54 bosons on Haldane's sphere at 2l = 16 with V₀ and V₂ repulsion

N = 54 bosons share the 17 orbitals of one Landau level on a sphere, a finite shell with l = 8. That is the value 2l = (1/3) N − 2 of the Read–Rezayi ν = 3 state. With n_m the number of pairs of angular momentum 2l − m (m even), and Haldane's pseudopotentials V_m as coefficients,
H = n₀ + 0.5 n₂.
Bound the ground-state energy E.

Bounds are rounded outwards (lower ones down, upper ones up), and the certificate's constant down. Gaps come from the printed numbers.

The 9 numbers n_m ≥ 0 sum to 1431. Spread evenly over the pair states they give 444.26, the mean energy of all 2.5×10¹⁵ states. The occupations 11 0 0 0 0 0 0 0 32 0 0 0 0 0 0 0 11 of the L_z orbitals give E ≤ 324.19. An unrestricted condensate (70 ms) gives E ≤ 332.58. Gaps to the best upper bound are given as shares of the 120.07 gained below that mean.

Minimizing ⟨H⟩ over mean n_m, under conditions that every state obeys, bounds E from below. The rank-k density multipole has the square G_k = 54 + 2 Σ R_k(m) n_m ≥ 0, where the 6j symbol in R_k(m) = 17(−1)^m{8 8 16−m; 8 8 k} makes it a polynomial in x = (16 − m)(17 − m)/144 − 1: R₁ = x, R₂ = (144 x² + x − 48)/95.
The G_k with k ≤ 1 leave the bound at the trivial 0.
With G₁ and G₂ alone, the minimum 207.26 has n₀ ≈ 207.26, n₄ ≈ 934.62 and n₁₆ ≈ 289.12, where R₂ ≈ 0.702, −0.494, 1.000 and G₁ = G₂ = 0. Dually, with rounded multipliers, every V_m ≥ 0.1642 + 0.5979 R₁ + 0.4336 R₂, and Σ R_k n_m ≥ −27, so E ≥ 1431·0.1642 − 27·1.0315 ≥ 207.11.
With G₁, …, G₃ alone, the minimum 252.14 has n₀ ≈ 252.15, n₄ ≈ 782.49, n₁₀ ≈ 163.47 and n₁₂ ≈ 232.89, where R₃ ≈ 0.491, −0.145, 0.189, −0.294 and G₁ = G₂ = G₃ = 0. Dually, again with rounded multipliers, every V_m ≥ 0.1963 + 0.4723 R₁ + 0.4273 R₂ + 0.1709 R₃, so E ≥ 1431·0.1963 − 27·1.0705 ≥ 252.00.
With G₁, …, G₆ alone, the minimum 255.67 has n₀ ≈ 255.67, n₄ ≈ 756.55, n₈ ≈ 64.08, n₁₀ ≈ 238.04 and n₁₆ ≈ 116.66, where R₆ ≈ 0.079, −0.214, 0.353, −0.104, 1.000 and G₁ = G₂ = G₃ = G₆ = 0.
With G₁, …, G₈ alone, the minimum 288.40 has n₀ ≈ 247.08, n₂ ≈ 82.66, n₄ ≈ 499.67, n₆ ≈ 299.76, n₈ ≈ 66.82, n₁₂ ≈ 33.54 and n₁₄ ≈ 201.47, where R₇ ≈ 0.033, 0.392, −0.311, 0.318, −0.156, 0.420, −0.054 and G₁ = G₂ = G₃ = G₅ = G₆ = G₇ = 0.
Each row gives the bound, and the multipole that its minimum violates most, both from unrounded n_m.
conditions | E ≥ | gap | worst multipole | time
G_k, k ≤ 1 | 0.00 | 270% | G₂ = −1295 | <1 ms
G_k, k ≤ 2 | 207.26 | 97% | G₇ = −1092 | <1 ms
G_k, k ≤ 3 | 252.14 | 60% | G₆ = −472 | <1 ms
G_k, k ≤ 4 | 252.14 | 60% | G₆ = −472 | <1 ms
G_k, k ≤ 5 | 252.14 | 60% | G₆ = −472 | <1 ms
G_k, k ≤ 6 | 255.67 | 57% | G₇ = −752 | <1 ms
G_k, k ≤ 8 | 288.40 | 30% | all ≥ 0 | 1 ms

A rounded certificate for the full linear program subtracts
0.251 G₁ + 0.178 G₂ + 0.043 G₃ + 0.037 G₅ + 0.099 G₆ + 0.09 G₇
from H, leaving the constant −37.692000 and pair energies ≥ 0.227230. So E ≥ 1431·0.227230 − 37.692000 ≥ 287.47. The best trial state's excess of 36.72 over that sits, by unrounded values, in G₁ (24%), G₆ (18%), G₂ (17%), G₇ (13%), n₁₀ (8%) and n₁₆ (7%), with the other 13% in smaller terms. The unrounded certificate, which isn't printed, proves the stronger 288.40.

In all, 288.40 ≤ E ≤ 324.19, with the lower bound from the unrounded certificate.

The mean n_m at each optimum, and the structure factor from all the unrounded n_m (uncertified):
m | x | spread evenly | linear program | best trial
0 | 0.89 | 308.65 | 247.08 | 248.40
2 | 0.46 | 271.24 | 82.66 | 151.56
4 | 0.08 | 233.82 | 499.67 | 406.44
6 | −0.24 | 196.41 | 299.76 | 300.00
8 | −0.50 | 159.00 | 66.82 | 62.42
10 | −0.71 | 121.59 | 0 | 54.74
12 | −0.86 | 84.18 | 33.54 | 77.23
14 | −0.96 | 46.76 | 201.47 | 86.80
16 | −1.00 | 9.35 | 0 | 43.41
G_k/54 for k = 1, …, 12, linear program: 0, 0, 0, 15.51, 0, 0, 0, 0.60, 6.53, 3.45, 10.45, 3.33.
Best trial: 0.64, 0.67, 0.80, 11.77, 0.93, 1.23, 0.99, 3.83, 2.62, 5.98, 6.14, 6.85.

Adding ⟨H⟩ ≤ 324.19 and extremizing each quantity proves that every ground state has 183.86 ≤ ⟨n₀⟩ ≤ 324.19, ⟨n₂⟩ ≤ 280.66, 33.86 ≤ ⟨G₄⟩ ≤ 894.66 and G₁ ≤ 142.5. As L(L + 1) = 72 G₁, its angular momentum is L ≤ 100, out of a possible 432.